Moment hierarchy for the spin-1/2 Heisenberg model on a bond-depleted simple cubic lattice, J = (0.5, −1)

Spins 1/2 sit on an infinite simple cubic lattice with 1/4 of its bonds removed. Its 3D cell has four sites (A1, A2, B1, B2), and B1(−1,1,0) is B1 shifted by (−1,1,0) cells. Each cell's nine bonds form two symmetry classes:
class 1, J₁ = 0.5: A1–B1, A1–B1(−1,1,0), A1–B2, A1–B2(0,−1,−1), A2–B1, A2–B1(0,1,1), A2–B2, A2–B2(1,−1,0) (making sheets)
class 2, J₂ = −1: A1–A2(−1,0,0) (making dimers)
H = Σ J Sᵢ·Sⱼ counts each bond once, with ħ = 1. Bound the ground-state energy per site, e.

Bounds and proved ranges are rounded outwards (lower ends down, upper ends up), and a tiny safety margin can shift even round values. Gaps and percentages come from the printed numbers.

Let c₁, c₂ be the means of ⟨S·S⟩ over each class. Then e = c₁ − 0.25 c₂. Squares give a first bound. Their four-spin terms cancel by S×S = iS, and an unbonded pair is given its extreme S·S.
Let S be B1's spin, and L₁ the sum over A1, A1(1,−1,0), A2, A2(0,−1,−1). For U = −3S − 0.5 L₁ + iS×L₁ and V = 1.5 + S·L₁,
  0 ≤ U†·U + V² = 9 + 10S·L₁ + L₁².
On average S·L₁ = 4c₁ and L₁² ≤ 6, so 40c₁ ≥ −15.
Multiplying by 0.025 gives e ≥ −0.375 + R, with the remainder R = −0.25 c₂. Since c₂ ≤ 1/4, R ≥ −0.0625. So e ≥ −0.4375.

Any state bounds e from above. These repeat a unit along the given cell vectors, perhaps with commuting or disjoint gates on top, so that interval arithmetic can evaluate them on the infinite lattice.
optimized unit | repeated by | e ≤
four unentangled spins | (1,0,0) (0,1,0) (0,0,1) | −0.3125 + 10⁻⁶
four spins with 9 commuting gates exp(−iθSᶻSᶻ), one a bond, in local axes | (1,0,0) (0,1,0) (0,0,1) | −0.3687
one 16-site cluster | (1,0,0) (1,−1,−2) (1,−2,0) | −0.3589
one 16-site cluster joined by three 4-site gates | (1,0,0) (1,−1,−2) (1,−2,0) | −0.3739

The matrix ⟨P†Q⟩ over any list of operators is positive semidefinite in every state. A ground state averaged over symmetries keeps its energy, so entries can be equated under translations and 16 point operations, and many vanish or coincide by spin symmetries and time reversal. Optimizing over the remaining entries, or moments, is a semidefinite program, whose dual certificate is verified in interval arithmetic. Lists are centred on A1 and B1, with 1 included, and reach is the sum of an operator's sites' distances from the centre, in bonds. For example, with A1, B1, A2(−1,0,0) as sites 0 to 2, the matrix's real part, summed over components, includes
P \ Q | S₀ | S₁ | S₂ | iS₀×S₁ | iS₀×S₂
S₀ | 3/4 | c₁ | c₂ | −c₁ | −c₂
S₁ | c₁ | 3/4 | ⟨S₁·S₂⟩ | c₁ | 0
S₂ | c₂ | ⟨S₁·S₂⟩ | 3/4 | 0 | c₂
iS₀×S₁ | −c₁ | c₁ | 0 | 3/8 − (1/2)c₁ | (1/2)⟨S₁·S₂⟩
iS₀×S₂ | −c₂ | 0 | c₂ | (1/2)⟨S₁·S₂⟩ | 3/8 − (1/2)c₂

rung | operators added (how many at each centre) | moments | e ≥ | relative gap to −0.3739 | uncertified c₁, c₂ | seconds
1 | Sᵢ to reach 1 (6+5) | 7 | −0.9376 | 151% | −0.75, 0.75 | <0.1
2 | Sᵢ to reach 4 (86+83) | 123 | −0.9376 | 151% | −0.75, 0.75 | 0.2
3 | Sᵢ·Sⱼ on bonds to reach 5 (61+56) | 245 | −0.5626 | 50% | −0.50, 0.25 | 0.3
4 | Sᵢ×Sⱼ on bonds to reach 5 (61+56) | 488 | −0.4009 | 7.2% | −0.35, 0.22 | 1
5 | rank-2 SᵢSⱼ on bonds to reach 5 (61+56) | 488 | −0.4009 | 7.2% | −0.35, 0.22 | 1
6 | products of spins two steps apart to reach 2 (66+54) | 1004 | −0.3926 | 5.0% | −0.34, 0.21 | 3
7 | three-spin products to reach 2 (40+24) | 1347 | −0.3914 | 4.7% | −0.34, 0.21 | 3
8 | Sᵢ to reach 6 (241+245); Sᵢ·Sⱼ on bonds to reach 7 (129+136); Sᵢ×Sⱼ on bonds to reach 7 (129+136); rank-2 SᵢSⱼ on bonds to reach 7 (129+136); three-spin products to reach 4 (120+104) | 4499 | −0.3880 | 3.8% | −0.34, 0.21 | 67
Rank 2 is the symmetric traceless part of the tensor product, and pairs two steps apart get all three products. Three-spin products live on connected triples, as Sᵢ(Sⱼ·Sₖ) and Sᵢ·(Sⱼ×Sₖ). The levels of a four-arm star require 4c₁ ≥ −1.5, but rungs 1, 2 and 3 have −3.00, −3.00 and −2.00. Rung 4 has −1.40.

Starting from rung 7's −0.3914, each group of operators is either dropped or extended by one shell, and the extensions' gains were used to choose rung 8:
operators | e ≥ if dropped | next reach (how many) | moments | e ≥ if extended
Sᵢ | −0.4067 | 5 (151+147) | 1859 | −0.3903
Sᵢ·Sⱼ on bonds | −0.3914 | 7 (129+136) | 1702 | −0.3914
Sᵢ×Sⱼ on bonds | −0.4019 | 7 (129+136) | 2046 | −0.3901
rank-2 SᵢSⱼ on bonds | −0.3914 | 7 (129+136) | 2401 | −0.3914
products of spins two steps apart | −0.3964 | 4 (252+240) | 2785 | −0.3905
three-spin products | −0.3926 | 3 (104+88) | 1634 | −0.3905
Dropping Sᵢ costs most, 0.0153 or 87% of that rung's gap. Of the extensions that were run, that of Sᵢ×Sⱼ on bonds gains most, 0.0013 or 7.4% of that rung's gap. Adding Sᵢ·Sⱼ on bonds gained 0.375 at first, but none of that is lost by dropping them now.

Rung 8 raises the −0.4375 worked out above to −0.3880, with a separate certificate that isn't printed. So −0.3880 ≤ e ≤ −0.3739, which is 0.0614 to 0.0755 below the unentangled state's −0.3125. Quantum Monte Carlo on 864 sites at temperature 1/40 gives an uncertified −0.3791 ± 0.0001, 63% of the way from the lower bound to the upper. Minimizing and maximizing a mean under rung 7 and e ≤ −0.3739 bounds it too.
symmetry-averaged mean | rung 8, uncertified | best trial state | proved range
c₁ | −0.337 | −0.326 | −0.350 to −0.311
c₂ | 0.206 | 0.190 | 0.099 to 0.248
S·S on A1–A2 (2 steps) | 0.217 | not run | 0.129 to 0.247
S·S on A1–B1(−1,0,0) (2 steps) | −0.208 | not run | −0.284 to −0.068
S·S on A1–A1(1,0,0) (3 steps) | 0.190 | not run | ≥ 0.003
S·S on A1–A2(0,−1,0) (3 steps) | 0.188 | not run | ≥ 0.014
S·S on A1–B1(0,1,0) (4 steps) | −0.189 | not run | not run

At other values of J₁, rung 7 and a state with commuting gates, its repeating unit and angles chosen afresh for each row, give these bounds, beside the rung's uncertified means:
J₁ | e ≥ | e ≤ | relative gap | c₁ | c₂ | S·S on A1–A2
−0.1 | −0.1126 | −0.1124 | 0.18% | 0.25 | 0.25 | 0.25
0.1 | −0.1249 | −0.1185 | 5.4% | −0.32 | 0.24 | 0.23
0.3 | −0.2564 | −0.2422 | 5.9% | −0.33 | 0.22 | 0.22
0.7 | −0.5278 | −0.4960 | 6.4% | −0.34 | 0.19 | 0.22
0.9 | −0.6651 | −0.6235 | 6.7% | −0.34 | 0.18 | 0.22
1.3 | −0.9410 | −0.8788 | 7.1% | −0.35 | 0.17 | 0.21